Proving Temple's hypothesis for ¹A₁, ³A₁ and ³E in two electrons on charges 3/2, 1, 1, 1 and 1 (trigonal bipyramid, R = 2 bohr)

Two electrons move in the continuum around fixed point charges: X(1) and X(2) are the poles of a trigonal bipyramid with every edge R, and X(3), X(4) and X(5) go round its equator, where R = 2. In atomic units Ĥ = h₁ + h₂ + 1/r₁₂, with h = −∇²/2 − (3/2)/r_X(1) − 1/r_X(2) − 1/r_X(3) − 1/r_X(4) − 1/r_X(5). Energies omit the Coulomb energy among the centres, 6·1/2 + 3·(3/2)/2 + (3/2)/3.266 ≈ 5.709. The point group is C3v, with X(1) at (0, 0, 1.48), X(2) at (0, 0, −1.78) and X(3) at (1.15, 0, −0.15) and the others placed by symmetry. In each of the sectors ¹A₁ (totally symmetric), ³A₁ and ³E (transforming like x), the levels are E₀ ≤ E₁ ≤ …, with each multiplet counted once. How much repulsion must a bound on E₁ keep for Temple's inequality to bound E₀?

Bounds are rounded outwards (lower ones and ρ down, upper ones up). Gaps and widths come from the printed numbers, and the gaps are rounded up.

For a normalized ψ of K symmetrized correlated Gaussians, λ = ⟨Ĥ⟩ is an upper bound and r = (Ĥ − λ)ψ is the residual. If λ < ρ ≤ E₁, then (Ĥ − E₀)(Ĥ − ρ) ≥ 0, which gives Temple's E₀ ≥ λ − ‖r‖²/(ρ − λ). Even with half its kinetic energy, h is certified to stay above −4.6. So with T the electrons' kinetic energy and any s > 0, Ĥ + c ≥ (T + s)/2 for c = 9.2 + s/2. Dividing the product by Ĥ + c discounts the residual's short wavelengths, and gives the weighted bound E₀ ≥ λ − μ(ρ + c)/(ρ − λ) for a certified μ ≥ 2⟨r|(T + s)⁻¹|r⟩. Both norms are rounded up far enough to cover the rounding of λ.

The states of h below −0.8 are counted by the eigenvalues above 1 of its Birman–Schwinger kernel. Expanding that in 1425 Sturmians, with a bound on the rest, shows that eigenvalue number 27 is at most 0.965, so there are only 26: 9×a₁ + 8×e + a₂. Gaussian orbitals |i⟩ approximate those, and 2×a₁ + 2×e more, marked °, allow for correlation. Bounds on their residuals prove h ≥ Σ eᵢ|i⟩⟨i| − 0.8(1 − P), where P projects on all 32. These are the main ones used below, with their radius about the centre of charge, their mean inverse distance from each kind of centre (which shows where they sit) and their e:

orbital | √⟨r²⟩ | ⟨1/r_X(1)⟩ | ⟨1/r_X(2)⟩ | ⟨1/r_X(3)⟩ | e
1a₁ | 1.38 | 0.94 | 0.49 | 0.72 | −3.2410
2a₁ | 1.72 | 1.07 | 0.66 | 0.58 | −2.6471
1e | 1.71 | 0.50 | 0.47 | 0.76 | −2.2892
3a₁ | 2.08 | 0.59 | 1.00 | 0.54 | −1.9714
4a₁ | 2.7 | 0.45 | 0.36 | 0.45 | −1.5500
2e | 2.5 | 0.52 | 0.40 | 0.46 | −1.4775
3e | 2.5 | 0.38 | 0.41 | 0.49 | −1.4138
5a₁ | 3.4 | 0.45 | 0.36 | 0.34 | −1.2513
4e | 3.5 | 0.32 | 0.32 | 0.39 | −1.1816
6a₁ | 2.9 | 0.48 | 0.49 | 0.40 | −1.0820
7a₁ | 4.2 | 0.32 | 0.39 | 0.30 | −0.9945
10a₁° | 2.8 | 0.89 | 0.66 | 0.50 | −0.5892

Without repulsion a configuration has its bare energy, the sum of its e. A state with an electron outside P is only known to lie above −3.2410 − 0.8 = −4.0410, a ceiling on every bound from these orbitals. Bazley's projection restores part of the repulsion: by Cauchy–Schwarz, 1/r₁₂ is at least the operator that is (Q r₁₂ Q)⁻¹ on a set Q of configurations and 0 elsewhere, so that replacement lowers every level. A bound is set either by an eigenvalue of the matrix inside Q or by something left outside. Q starts from the lowest two configurations. Each later step adds the lowest one outside if that holds the bound down, and otherwise the one that gains most at that step. The first few give a certificate: with their bare energies D on a diagonal and a rounded matrix M ≥ Q r₁₂ Q, completing squares in D + M⁻¹ − x leaves as many negative ones as there are eigenvalues below x. That is done with the exact M⁻¹ and shown rounded, without terms under 0.0005, and rounding M and x can leave it a little below the table's row for the same configurations. The conclusions use each table's last row, and not these short certificates. Each table also shows how far below λ the two bounds on E₀ fall with that ρ, rounded up.

¹A₁ has 11·12/2 (a₁⊗a₁) + 10·11/2 (e⊗e) + 1·2/2 (a₂⊗a₂) = 122 configurations. With K = 128 (45 s), λ = −5.813594, ‖r‖² = 0.0500, s = 2, c = 10.2 and μ = 3.39×10⁻⁵.

added to Q | its bare energy | ρ set by | ρ | ρ − λ | Temple gap | weighted gap
nothing |  | 1a₁ 2a₁ | −5.889 | −0.075406 | no bound | no bound
(1a₁)² | −3.2410 − 3.2410 = −6.4820 | 1a₁ 2a₁ | −5.889 | −0.075406 | no bound | no bound
1a₁ 2a₁ | −3.2410 − 2.6471 = −5.8881 | (2a₁)² | −5.295 | 0.518594 | 0.0965 | 0.000321
(2a₁)² | −2.6471 − 2.6471 = −5.2942 | Q's matrix | −5.256 | 0.557594 | 0.0897 | 0.000301
1a₁ 5a₁ | −3.2410 − 1.2513 = −4.4923 | Q's matrix | −5.245 | 0.568594 | 0.0880 | 0.000296
2a₁ 3a₁ | −2.6471 − 1.9714 = −4.6185 | Q's matrix | −5.236 | 0.577594 | 0.0866 | 0.000292
1e 2e | −2.2892 − 1.4775 = −3.7667 | Q's matrix | −5.230 | 0.583594 | 0.0857 | 0.000289
all 122 |  | Q's matrix | −5.203 | 0.610594 | 0.0819 | 0.000278

In this order it takes two configurations to lift ρ above λ. For the first three, with x = −5.257:

rows of M | rows of M⁻¹, to four decimals | diagonal of D + M⁻¹ − x
1.723  −0.136  −0.390 | 0.6102  0.0571  0.1116 | −0.6148
−0.136  1.601  −0.075 | 0.0571  0.6310  0.0321 | −0.0001
−0.390  −0.075  2.170 | 0.1116  0.0321  0.4820 | 0.4448

The quadratic form is about −0.615(v₁ − 0.093v₂ − 0.182v₃)² + 0.465(v₃ + 0.091v₂)² + 0.0013v₂². Outside Q nothing is below 1a₁ 3a₁ at −5.2124, so E₁ ≥ −5.257, against the table's −5.256.

³A₁ has 11·10/2 (a₁⊗a₁) + 10·9/2 (e⊗e) = 100 configurations. With K = 128 (50 s), λ = −5.429892, ‖r‖² = 0.0638, s = 2, c = 10.2 and μ = 3.05×10⁻⁵.

added to Q | its bare energy | ρ set by | ρ | ρ − λ | Temple gap | weighted gap
nothing |  | 1a₁ 3a₁ | −5.213 | 0.216892 | 0.295 | 0.000702
1a₁ 2a₁ | −3.2410 − 2.6471 = −5.8881 | 1a₁ 3a₁ | −5.213 | 0.216892 | 0.295 | 0.000702
1a₁ 3a₁ | −3.2410 − 1.9714 = −5.2124 | Q's matrix | −4.802 | 0.627892 | 0.102 | 0.000263
1a₁ 7a₁ | −3.2410 − 0.9945 = −4.2355 | Q's matrix | −4.797 | 0.632892 | 0.101 | 0.000261
2a₁ 6a₁ | −2.6471 − 1.0820 = −3.7291 | Q's matrix | −4.794 | 0.635892 | 0.101 | 0.000260
2a₁ 10a₁° | −2.6471 − 0.5892 = −3.2363 | 1a₁ 4a₁ | −4.791 | 0.638892 | 0.0999 | 0.000259
1a₁ 4a₁ | −3.2410 − 1.5500 = −4.7910 | Q's matrix | −4.791 | 0.638892 | 0.0999 | 0.000259
all 100 |  | Q's matrix | −4.779 | 0.650892 | 0.0981 | 0.000255

Dropping the repulsion already gives ρ > λ. For the first three, with x = −4.799:

rows of M | rows of M⁻¹, to four decimals | diagonal of D + M⁻¹ − x
2.39  −0.22  −0.05 | 0.4222  0.0390  0.0087 | −0.6669
−0.22  2.47  −0.39 | 0.0390  0.4145  0.0392 | 0.0011
−0.05  −0.39  4.17 | 0.0087  0.0392  0.2436 | 0.8071

The quadratic form is about 0.807(v₃ + 0.011v₁ + 0.049v₂)² − 0.667(v₁ − 0.058v₂)² + 0.0014v₂². Outside Q nothing is below 1a₁ 4a₁ at −4.7910, so E₁ ≥ −4.799, against the table's −4.797.

³E has 11·10 (a₁⊗e) + 10·9/2 (e⊗e) + 10·1 (e⊗a₂) = 165 configurations. With K = 128 (49 s), λ = −5.049142, ‖r‖² = 0.0584, s = 2, c = 10.2 and μ = 6.95×10⁻⁵.

added to Q | its bare energy | ρ set by | ρ | ρ − λ | Temple gap | weighted gap
nothing |  | 2a₁ 1e | −4.937 | 0.112142 | 0.521 | 0.003262
1a₁ 1e | −3.2410 − 2.2892 = −5.5302 | 2a₁ 1e | −4.937 | 0.112142 | 0.521 | 0.003262
2a₁ 1e | −2.6471 − 2.2892 = −4.9363 | 1a₁ 2e | −4.719 | 0.330142 | 0.177 | 0.001154
1a₁ 2e | −3.2410 − 1.4775 = −4.7185 | 1a₁ 3e | −4.655 | 0.394142 | 0.149 | 0.000978
1a₁ 3e | −3.2410 − 1.4138 = −4.6548 | Q's matrix | −4.510 | 0.539142 | 0.109 | 0.000734
3a₁ 2e | −1.9714 − 1.4775 = −3.4489 | Q's matrix | −4.506 | 0.543142 | 0.108 | 0.000729
2a₁ 4e | −2.6471 − 1.1816 = −3.8287 | Q's matrix | −4.501 | 0.548142 | 0.107 | 0.000723
all 165 |  | Q's matrix | −4.485 | 0.564142 | 0.104 | 0.000705

Dropping the repulsion already gives ρ > λ. For the first three, with x = −4.513:

rows of M | rows of M⁻¹, to four decimals | diagonal of D + M⁻¹ − x
2.29  0.00  0.04 | 0.4368  −0.0003  −0.0067 | −0.5804
0.00  2.35  −0.10 | −0.0003  0.4262  0.0163 | 0.0029
0.04  −0.10  2.62 | −0.0067  0.0163  0.3824 | 0.1769

The quadratic form is about −0.580(v₁ + 0.012v₃)² + 0.177(v₃ + 0.092v₂)² + 0.0014v₂². Outside Q nothing is below 1a₁ 3e at −4.6548, so E₁ ≥ −4.6548.

Below, E₀ is enclosed by λ and the smallest gap. Separate Ritz calculations bound E₁ from above. The width of E₀'s enclosure is given relative to the ionization energy (the ion's ground energy, from a separate trial function, less this level's upper bound: −3.240 + 5.813 = 2.573 for ¹A₁, −3.240 + 5.429 = 2.189 for ³A₁, −3.240 + 5.049 = 1.809 for ³E).

sector | leading configurations of E₀ → E₁ (uncertified) | E₀ | width | E₁ | E₁ − E₀
¹A₁ | (1a₁)² (95%) → 1a₁ 2a₁ (90%) | [−5.813872, −5.813594] | 0.011% | [−5.203, −5.157] | [0.610, 0.657]
³A₁ | 1a₁ 2a₁ (98%) → 1a₁ 3a₁ (97%) | [−5.430147, −5.429892] | 0.012% | [−4.779, −4.757] | [0.650, 0.674]
³E | 1a₁ 1e (98%) → 2a₁ 1e (97%) | [−5.049847, −5.049142] | 0.039% | [−4.485, −4.467] | [0.564, 0.583]

The second Ritz value of ψ's Gaussians, −5.150 in ¹A₁, −4.746 in ³A₁ and −4.455 in ³E, is above E₁ and would be a false ρ. The lowest triplet is ³A₁, as the same methods give ³E ≥ −5.049847 and ³A₂ ≥ −4.1310.